The saturation field of the spin-1 XXZ two-leg ladder with single-ion anisotropy

Each cell n ∈ ℤ has spins aₙ and bₙ of length 1 (ħ = 1), and

H = H₀ − h Sᶻ_total, with H₀ = Σₙ [−(aˣₙaˣₙ₊₁ + aʸₙaʸₙ₊₁) − (bˣₙbˣₙ₊₁ + bʸₙbʸₙ₊₁) − 3 (aᶻₙaᶻₙ₊₁ + bᶻₙbᶻₙ₊₁) + aˣₙbˣₙ + aʸₙbʸₙ + 3 aᶻₙbᶻₙ + 0.5 [(aᶻₙ)² + (bᶻₙ)²]].

Bracket h_sat, the least h at which the polarized state is a ground state.

Bounds, and their ratios to the one-magnon threshold h₁, are rounded outwards (lower ones down, upper ones up). Those ratios and the excesses come from the printed numbers.

The polarized state has ⟨H₀⟩ = −2 × 3 × 1 + 3 × 1 + 2 × 0.5 × 1 = −2 per cell. A magnon (one spin lowered by a step) of momentum k costs an eigenvalue of h + T, where the Hermitian matrix T has

T_aa = 2.5 − 2 cos k, T_bb = 2.5 − 2 cos k, T_ab = 1.

With u = cos k, det(h + T) = (h − 2u + 3.5)(h − 2u + 1.5). This is (h − 0.5)(h + 1.5) at k = 0 and (h + 3.5)(h + 5.5) at k = π. Over all k, the largest root in h occurs at k = 0. Below it a magnon lowers the energy, so h_sat ≥ h₁ = 0.5, where det(h + T) = 4(u − 2)(u − 1).

For each spin let ν = s − Sᶻ and β = S⁺/√(2s). Then, summing the quadratic form over sites, H = const + β†(h + T)β + V, with

V = Σₙ [−3 [ν(aₙ)ν(aₙ₊₁) + ν(bₙ)ν(bₙ₊₁)] + 3 ν(aₙ)ν(bₙ) + (h + 3.5) ν(aₙ)(ν(aₙ) − 1)/2 + (h + 3.5) ν(bₙ)(ν(bₙ) − 1)/2].

At h = 0.5, with |A|² = A†A, β†(h + T)β = Σₙ [(1/2) |a⁺ₙ − a⁺ₙ₊₁|² + (1/2) |b⁺ₙ − b⁺ₙ₊₁|² + (1/2) |a⁺ₙ + b⁺ₙ|²]. Magnons attract through ν(aₙ)ν(aₙ₊₁) and ν(bₙ)ν(bₙ₊₁), so h₁ might not suffice.

N magnons that change H₀ by E prove h_sat ≥ −E/N. A site named twice is lowered twice. Each row below limits the span from the first magnon to the last, in sites ordered a₁, b₁, a₂, …, which cramps the larger N.

N | greatest span | states | momentum | mean span | h_sat ≥ | above h₁?
2 | 48 | 98 | 0 | 4.2 | 0.58748 | yes
3 | 24 | 648 | 0 | 5.4 | 0.69860 | yes
4 | 12 | 860 | 0 | 5.4 | 0.84783 | yes
5 | 8 | 756 | 0 | 5.1 | 1.07038 | yes
6 | 6 | 432 | 0 | 5.9 | 1.28861 | yes

The six magnons favour a₁a₂a₂a₃a₃a₄ (43%), b₁b₂b₂b₃b₃b₄ (43%) and a₁a₁a₂a₃a₃a₄ (1.4%), with the rest spread over other configurations. A matrix-product state of bond dimension 16 has ⟨H₀⟩ ≤ −8.074020 and ⟨Sᶻ⟩ ≥ −0.000001 per cell, which gives h_sat ≥ (−2 + 8.074020)/(2 + 0.000001) ≥ 3.03700.

From above, H is the sum of the translates of

K = −(aˣ₁aˣ₂ + aʸ₁aʸ₂) − (bˣ₁bˣ₂ + bʸ₁bʸ₂) − 3 (aᶻ₁aᶻ₂ + bᶻ₁bᶻ₂) + (1/2) (aˣ₁bˣ₁ + aʸ₁bʸ₁ + aˣ₂bˣ₂ + aʸ₂bʸ₂) + (3/2) (aᶻ₁bᶻ₁ + aᶻ₂bᶻ₂) + (1/4) [(aᶻ₁)² + (aᶻ₂)² + (bᶻ₁)² + (bᶻ₂)²] − h[(1/2) (aᶻ₁ + aᶻ₂ + bᶻ₁ + bᶻ₂)],

whose polarized state lies below all its states with 1, 2, 3 and 4 magnons beyond h ≈ 0.500, 1.353, 1.936 and 3.0390 respectively (no larger number needs more than the highest of these), so h_sat ≤ 3.0390. Longer runs of sites, and added terms that cancel between translates, give these upper bounds:

best cluster tried of each length | equal shares | best terms added | excess over 3.03700 | time
a₁…b₂ | 3.0390 | 3.0390 | 0.066% | 0.07 s
a₁…a₃ | 3.0465 | 3.03727 | 0.0089% | 0.2 s
a₁…b₃ | 3.0404 | 3.03718 | 0.0059% | 1 s

So 3.03700 ≤ h_sat ≤ 3.03718, which is 6.0 to 6.1 times h₁. The lower bound comes from the matrix-product state, and the upper from the row a₁…b₃, by separate certificates that are not printed.

With coupling g on (aᶻₙ)² + (bᶻₙ)², and 2, 3 and 4 magnons kept within spans of only 32, 16 and 10 sites, which can understate or hide their binding:

g | h₁ | reached at | from 2 to 4 magnons | best upper bound on a₁…b₃
0.25 | 0.25 | k = 0 | 0.6773 (N = 4) | 3.0358
0.75 | 0.75 | k = 0 | 1.0188 (N = 4) | 3.0387
1 | 1 | k = 0 | 1.2152 (N = 4) | 3.0404
1.5 | 1.5 | k = 0 | 1.6442 (N = 4) | 3.0441
2 | 2 | k = 0 | 2.1078 (N = 3) | 3.0486